Density-matrix conditions for calicene in the Hubbard model

The molecule is C₈H₆, with the SMILES C1=CC(=C2C=C2)C=C1. Its eight carbons, numbered in that order, have one π orbital each, and the nine bonds are 1–2–3–4–5–6, 7–8, 1–8, 3–7 and 4–6. The Hamiltonian is H = −t Σ hᵢⱼ + U Σ nᵢ↑nᵢ↓, where hᵢⱼ = Σσ (c†ᵢσ cⱼσ + h.c.) hops along a bond. Here t = 1 and U = 1.5, so energies are in units of t.

We bound E₀, the lowest energy of this finite lattice model with eight π electrons and any spin, by minimizing ⟨H⟩ under conditions that every two-electron density matrix obeys. The dual solutions are verified in interval arithmetic.

Bounds are rounded outwards (lower ones down, upper ones up, after a tiny safety margin that can shift even round values). Gaps, gains and their percentages come from the printed numbers.

The Hückel levels are −2.359, −1.816, −0.677, −0.618, 0.871, 1, 1.618 and 1.980, so eight free electrons close a shell below a gap of 1.489. The best determinant found gives E₀ ≤ −7.8136 and a Lanczos vector of spin 0 over 4900 determinants gives E₀ ≤ −8.0657, a correlation energy of 0.2521.

Averaged over spin rotations and the four permutations of the atoms that preserve H, the one- and two-electron density matrices have 421 distinct entries, which fix ⟨H⟩ and are tied by ⟨Σnᵢ⟩ = 8 and ⟨c†c(Σnᵢ − 8)⟩ = 0. Condition D asks for ⟨A†A⟩ ≥ 0 for every combination A of products cc, which gives blocks of 36 singlet and 28 triplet pairs. Alone, it lets all 28 electron pairs take the ground state of two electrons with the one-body terms divided by 7. That energy is at least −0.6150 for a singlet and −0.5965 for a triplet, so E₀ ≥ 28×(−0.6150) = −17.2200. This puts 6.69 electrons in one orbital.

Q does the same for c†c†, and G for c†c less a constant, with 64 charge and 64 spin operators. T1 and T2 ask for ⟨A†A + AA†⟩ ≥ 0 with A made of ccc or of c†cc, in which three-electron terms cancel; T2 has 512 spin-½ and 224 spin-3/2 operators. Symmetry splits the blocks further.

conditions | largest block | seconds | E₀ ≥ | gap/correlation energy
DQ | 19 | 0.2 | −8.663 | 237%
DG | 30 | 0.6 | −8.1539 | 35%
DQG | 30 | 0.8 | −8.1238 | 23%
DQG + T1 | 65 | 2.1 | −8.0822 | 6.5%
DQG + T2 terms within a bond | 35 | 0.8 | −8.1229 | 23%
DQG + T2 terms on any two atoms | 80 | 1.2 | −8.1016 | 14%
DQG + T1 + T2 | 200 | 17 | −8.0692 | 1.4%

The optima found violate the missing conditions by these lowest eigenvalues, for A with a unit vector of coefficients over distinct products of spin orbitals.

optimum | Q (singlet, triplet) | G (charge, spin) | T1 (spin ½, 3/2) | T2 (spin ½, 3/2)
D | −2.9, −2.9 | −7.7, −20 | −3.0, −3.0 | −20, −20
DQ | imposed | −0.14, −0.14 | −0.058, −0.023 | −0.22, −0.17
DG | −0.026, −0.0036 | imposed | −0.029, −0.0043 | −0.035, −0.015
DQG | imposed | imposed | −0.0091, −0.0052 | −0.017, −0.0073
DQG + T1 | imposed | imposed | imposed | −0.0034, −0.0018

A most violated T2 operator at the DQG optimum has 1%, 56% and 43% of its weight on one, two and three atoms. Of the 0.0546 that T1 and T2 gain together, T1 alone brings 76% and T2 within bonds 2%. Taking one block out of DQG lowers its unrounded bound by 0.158 for G's spin block, 0.030 for G's charge block, 0.025 for Q's singlets, 0.018 for D's singlets and 0.002 for Q's triplets, and by under 0.001 for D's triplets. Some of the uncertified optimal moments compare with the symmetry-averaged trial state's as follows.

moment | DQ | DQG | all five | trial state
⟨n₁⟩ | 1.119 | 1.138 | 1.142 | 1.143
⟨n₂⟩ | 1.119 | 1.133 | 1.137 | 1.138
⟨n₃⟩ | 1.125 | 1.150 | 1.158 | 1.159
⟨n₄⟩ | 0.823 | 0.785 | 0.775 | 0.773
⟨n₅⟩ | 0.788 | 0.761 | 0.754 | 0.754
⟨n₁↑n₁↓⟩ | 0.195 | 0.270 | 0.279 | 0.280
⟨n₂↑n₂↓⟩ | 0.197 | 0.263 | 0.275 | 0.276
⟨n₃↑n₃↓⟩ | 0.200 | 0.282 | 0.301 | 0.303
⟨n₄↑n₄↓⟩ | 0.057 | 0.104 | 0.119 | 0.119
⟨n₅↑n₅↓⟩ | 0.048 | 0.096 | 0.100 | 0.101
⟨h₁₂⟩ | 1.408 | 1.377 | 1.388 | 1.390
⟨h₁₈⟩ | 1.075 | 1.149 | 1.149 | 1.149
⟨h₂₃⟩ | 0.984 | 1.056 | 1.062 | 1.062
⟨h₃₄⟩ | 1.096 | 1.017 | 1.022 | 1.021
⟨h₄₅⟩ | 0.965 | 1.052 | 1.065 | 1.067
⟨S₁·S₂⟩ | −0.454 | −0.252 | −0.247 | −0.247
⟨S₁·S₈⟩ | −0.253 | −0.176 | −0.163 | −0.162
⟨S₂·S₃⟩ | −0.205 | −0.144 | −0.133 | −0.132
⟨S₃·S₄⟩ | −0.316 | −0.132 | −0.123 | −0.121
natural occupation 3 | 1.954 | 1.966 | 1.971 | 1.972
natural occupation 4 | 1.954 | 1.954 | 1.966 | 1.968
natural occupation 5 | 0.046 | 0.042 | 0.034 | 0.032
natural occupation 6 | 0.046 | 0.034 | 0.030 | 0.029

As U varies, the first three rungs give these lower bounds.

U | best determinant | trial spin | E₀ ≤ | DQ | DG | DQG | last gap/correlation energy
−4 | −19.782 | 0 | −21.277 | −112.001 | −21.628 | −21.515 | 16%
1 | −8.852 | 0 | −8.964 | −9.283 | −9.002 | −8.988 | 21%
2 | −6.776 | 0 | −7.230 | −8.139 | −7.395 | −7.346 | 26%
4 | −3.480 | 0 | −4.699 | −6.707 | −5.228 | −5.134 | 36%
8 | −1.748 | 0 | −2.617 | −5.251 | −3.264 | −3.169 | 64%
16 | −0.874 | 0 | −1.357 | −3.810 | −1.819 | −1.768 | 85%